Low levels of a sum of two powers, bounded by tangent power laws

In the continuum in three dimensions, H = −∇² + V(r) (ħ = 1, mass ½), with V(r) = r^(5/2) + 0.2r. A level (n,ℓ) has n radial nodes and angular momentum ℓ. Bound (0,0), (0,1), (1,0), (2,0), (1,2), (0,4), (2,1), (1,3) and (3,0), with errors relative to each level's kinetic energy.

Bounds are rounded outwards (lower ones down, upper ones up). Errors and gaps come from the printed numbers.

Here V′ = 0.2 + 2.5r^(3/2) is positive, and V″ = 3.75√r. If V is a convex function of h(r), each tangent c + a h lies below V and bounds every level from below, by min–max. Concavity gives upper bounds. Any contact radius t is valid. The tables round the best t, and give the tangent's a and c, the level in the potential a h, and the bound that results. Errors are measured from the middle of the node count's intervals, in the last table.

For h = −1/r, rV″ + 2V′ = 0.4 + 8.75r^(3/2) is positive, so V is convex in h. Then a = 0.2t² + 2.5t^(7/2) and c = 0.4t + 3.5t^(5/2). The Coulomb levels give E ≥ c − 0.25a²/N², with N = n + ℓ + 1. This is best where t³V′ = 0.2t³ + 2.5t^(9/2) equals 2N².
level | N | t | a | c | level of a h | lower | error
(0,0) | 1 | 0.93 | 2.112 | 3.291 | −1.115 | 2.17 | 69%
(0,1) | 2 | 1.28 | 6.2593 | 7.000 | −2.449 | 4.55 | 43%
(1,0) | 2 | 1.28 | 6.2593 | 7.000 | −2.449 | 4.55 | 87%
(2,0) | 3 | 1.54 | 11.805 | 10.917 | −3.871 | 7.04 | 91%
(1,2) | 4 | 1.75 | 18.337 | 14.880 | −5.254 | 9.62 | 57%
(0,4) | 5 | 1.93 | 25.713 | 18.884 | −6.612 | 12.27 | 20%
(2,1) | 4 | 1.75 | 18.337 | 14.880 | −5.254 | 9.62 | 79%
(1,3) | 5 | 1.93 | 25.713 | 18.884 | −6.612 | 12.27 | 49%
(3,0) | 4 | 1.75 | 18.337 | 14.88 | −5.25 | 9.6 | 94%

For h = r, V″ = 3.75√r is positive, so V is convex in h. Then a = 0.2 + 2.5t^(3/2) and c = −1.5t^(5/2). By scaling, E ≥ c + ε a^(2/3), where ε is a node-count bound for −∇² + r.
level | ε | t | a | c | level of a h | lower | error
(0,0) | 2.3381 | 1.08 | 3.006 | −1.818 | 4.870 | 3.05 | 21%
(0,1) | 3.3612 | 1.38 | 4.253 | −3.356 | 8.823 | 5.46 | 14%
(1,0) | 4.0879 | 1.58 | 5.1651 | −4.707 | 12.215 | 7.50 | 24%
(2,0) | 5.5205 | 1.93 | 6.9031 | −7.762 | 20.014 | 12.25 | 24%
(1,2) | 5.6297 | 1.96 | 7.0600 | −8.067 | 20.718 | 12.65 | 17%
(0,4) | 5.7944 | 2 | 7.2711 | −8.485 | 21.747 | 13.26 | 6.7%
(2,1) | 6.2076 | 2.1 | 7.80797 | −9.586 | 24.431 | 14.84 | 22%
(1,3) | 6.3321 | 2.1 | 7.80797 | −9.586 | 24.921 | 15.33 | 15%
(3,0) | 6.7867 | 2.2 | 8.358 | −10.77 | 27.95 | 17.1 | 25%

For h = r³, rV″ − 2V′ = −0.4 − 1.25r^(3/2) is negative, so V is concave in h. Then a = (2/t² + 25/√t)/30 and c = 2t/15 + t^(5/2)/6. By scaling, E ≤ c + ε a^(2/5), where ε is a node-count bound for −∇² + r³.
level | ε | t | a | c | level of a h | upper | error
(0,0) | 3.4506 | 1.16 | 0.8233 | 0.396 | 3.192 | 3.59 | 7.7%
(0,1) | 6.1919 | 1.44 | 0.7266 | 0.607 | 5.449 | 6.06 | 4.8%
(1,0) | 9.5221 | 1.7 | 0.6622 | 0.855 | 8.075 | 8.93 | 6.9%
(2,0) | 16.37 | 2.1 | 0.59017 | 1.345 | 13.257 | 14.61 | 6.7%
(1,2) | 16.098 | 2.1 | 0.59017 | 1.345 | 13.037 | 14.39 | 5.3%
(0,4) | 15.536 | 2 | 0.60592 | 1.209 | 12.715 | 13.93 | 2.2%
(2,1) | 19.918 | 2.2 | 0.57561 | 1.490 | 15.970 | 17.46 | 6.2%
(1,3) | 19.536 | 2.2 | 0.57561 | 1.490 | 15.663 | 17.16 | 4.6%
(3,0) | 23.746 | 2.4 | 0.54949 | 1.807 | 18.688 | 20.50 | 6.5%

A validated node count gives the true levels. They are shown with the gap between the best bounds above, the uncertified kinetic energy and mean radius, and the local power 1 + rV″/V′ there:
level | E between | envelope gap | ⟨T⟩ | ⟨r⟩ | power
(0,0) | 3.447 and 3.448 | 29% | 1.85 | 1.02 | 2.39
(0,1) | 5.907 and 5.908 | 19% | 3.19 | 1.33 | 2.43
(1,0) | 8.605 and 8.606 | 31% | 4.68 | 1.46 | 2.43
(2,0) | 14.090 and 14.091 | 31% | 7.71 | 1.78 | 2.45
(1,2) | 13.982 and 13.983 | 23% | 7.64 | 1.86 | 2.45
(0,4) | 13.762 and 13.763 | 8.9% | 7.51 | 1.96 | 2.46
(2,1) | 16.885 and 16.886 | 28% | 9.25 | 1.94 | 2.46
(1,3) | 16.734 and 16.735 | 20% | 9.16 | 2.03 | 2.46
(3,0) | 19.792 and 19.793 | 31% | 10.9 | 2.04 | 2.46

Of the eight steps between these levels in order of energy, the envelopes prove (0,0) < (0,1), (0,1) < (1,0), (1,0) < (0,4) and (2,0) < (1,3). Convexity in −1/r itself (Baumgartner–Grosse–Martin) puts (1,0) above (0,1), (2,1) above (1,2), (1,3) above (0,4) and (3,0) above (2,1), in fact by 2.7, 2.9, 3.0 and 2.9.